Effective mass along ∇y from the ground state's density, in an oblique lattice with plane group p1

In the infinite continuum, H = −∇² + (∇²√ρ)/√ρ has ground state √ρ, where

ρ = 1 − 0.35 C₁ − 0.35 C₂ + 0.35 C₃
C₁ = cos x
C₂ = cos y
C₃ = sin(x − y)

The coordinates are the phases of the reciprocal basis vectors, in which ∇² = ∂x² + 0.5∂x∂y + 1.25∂y². For small k along ∇y the lowest band is φ|k|². Bound φ = m/m*, which is also a mean-field condensate's superfluid fraction at this density.

Bounds are rounded outwards (lower ones down, upper ones up). Percentages come from the printed numbers.

For periodic u, the state √ρ exp(iκ(y + u)) has energy κ²J, where J = ⟨ρ|∇(y + u)|²⟩ is a mean over the cell. The best u is exact to order κ², so φ = min J/1.25. Subdividing the cell proves 0.09 ≤ ρ ≤ 1.91, so φ ≥ 0.09. By Cauchy–Schwarz, any conserved current also gives a lower bound. A uniform one gives φ ≥ 1/⟨1/ρ⟩ ≥ 0.70. At fixed y, ρ averages to 1 − 0.35 cos y, so the best u(y) gives the harmonic mean of that, φ ≤ 0.94.

Any u has a residual r = ∇·ρ∇(y + u), and correcting it would lower J by exactly ⟨r (−∇·ρ∇)⁻¹ r⟩. Replacing ρ there by its extremes puts the minimum between J − R/0.09 and J − R/1.91, where R = ⟨r (−∇²)⁻¹ r⟩. These twelve waves are needed, with −∇²f = tf:

wave | t | mean square
f₁ = sin x | 1 | 1/2
f₂ = sin y | 1.25 | 1/2
f₃ = cos(x − y) | 1.75 | 1/2
f₄ = cos x | 1 | 1/2
f₅ = cos y | 1.25 | 1/2
f₆ = sin(x − y) | 1.75 | 1/2
f₇ = sin(x + y) | 2.75 | 1/2
f₈ = sin 2x | 4 | 1/2
f₉ = cos(2x − y) | 4.25 | 1/2
f₁₀ = cos(x − 2y) | 5 | 1/2
f₁₁ = sin 2y | 5 | 1/2
f₁₂ = sin(2x − 2y) | 7 | 1/2

∇y·∇C₁ = −0.25 f₁, ∇y·∇C₂ = −1.25 f₂ and ∇y·∇C₃ = −f₃. So u = 0 has r = 0.0875 f₁ + 0.4375 f₂ − 0.35 f₃ and R = 0.0875²×(1/2)/1 + 0.4375²×(1/2)/1.25 + 0.35²×(1/2)/1.75 ≈ 0.1154, giving −0.03 ≤ φ ≤ 0.96, which gains nothing from below. Next vary u in f₁, f₂ and f₃.

−∇·(C₁∇f₁) = f₈
−∇·(C₂∇f₁) = (3/8) f₆ + (5/8) f₇
−∇·(C₃∇f₁) = (1/8) f₅ − (7/8) f₉
−∇·(C₁∇f₂) = −(1/2) f₆ + (3/4) f₇
−∇·(C₂∇f₂) = (5/4) f₁₁
−∇·(C₃∇f₂) = −(1/8) f₄ + (9/8) f₁₀
−∇·(C₁∇f₃) = (1/2) f₅ + (5/4) f₉
−∇·(C₂∇f₃) = (3/8) f₄ + (11/8) f₁₀
−∇·(C₃∇f₃) = (7/4) f₁₂

With coefficients c₁, c₂ and c₃, J = 1.25 − 0.0875 c₁ − 0.4375 c₂ + 0.35 c₃ + 0.5 c₁² + 0.625 c₂² + 0.875 c₃². Near its minimum, u = 0.09 f₁ + 0.35 f₂ − 0.2 f₃ has J ≈ 1.135 and
r = −0.0025 f₁ − 0.0109375 f₄ − 0.0389375 f₅ − 0.0494375 f₆ + 0.1115625 f₇ + 0.0315 f₈ − 0.0599375 f₉ − 0.2340625 f₁₀ + 0.153125 f₁₁ + 0.1225 f₁₂.
Then R ≈ 0.0131 (its largest parts being 42% from f₁₀, 18% from f₁₁ and 17% from f₇), so 0.79 ≤ φ ≤ 0.91. The best u has the symmetry of ∇y·∇ρ, and all such waves up to a cutoff give:

symmetrized waves in u | J/1.25 ≤ | φ ≥ | φ ≤ | width/(1 − φ) | time
6 with t ≤ 1.75 | 0.91 | 0.79 | 0.91 | 111% | 1 ms
16 with t ≤ 5 | 0.897 | 0.867 | 0.895 | 26% | 10 ms
38 with t ≤ 12.25 | 0.8926 | 0.8878 | 0.8924 | 4.2% | 1 ms
86 with t ≤ 29.75 | 0.89185 | 0.89105 | 0.89181 | 0.70% | 7 ms
192 with t ≤ 65.75 | 0.891698 | 0.891662 | 0.891696 | 0.031% | 4 ms
424 with t ≤ 146.75 | 0.89169000 | 0.89168928 | 0.89168996 | 0.00063% | 21 ms

So 1.12146603 ≤ m*/m ≤ 1.12146689. Second order in ρ − 1 gives 1 − 0.1154/1.25, which is provably too high, by about 15% of 1 − φ. Along ∇x, φ lies in [0.903, 0.904], so that direction is lighter.

Changing the modulation gives:

ρ | second order | certified φ
1 − 0.175 C₁ − 0.175 C₂ + 0.175 C₃ | 0.977 | [0.976, 0.977]
1 − 0.35 C₂ + 0.35 C₃ | 0.911 | [0.901, 0.902]
1 − 0.35 C₁ + 0.35 C₃ | 0.969 | [0.966, 0.967]
1 − 0.35 C₁ − 0.35 C₂ | 0.936 | [0.930, 0.931]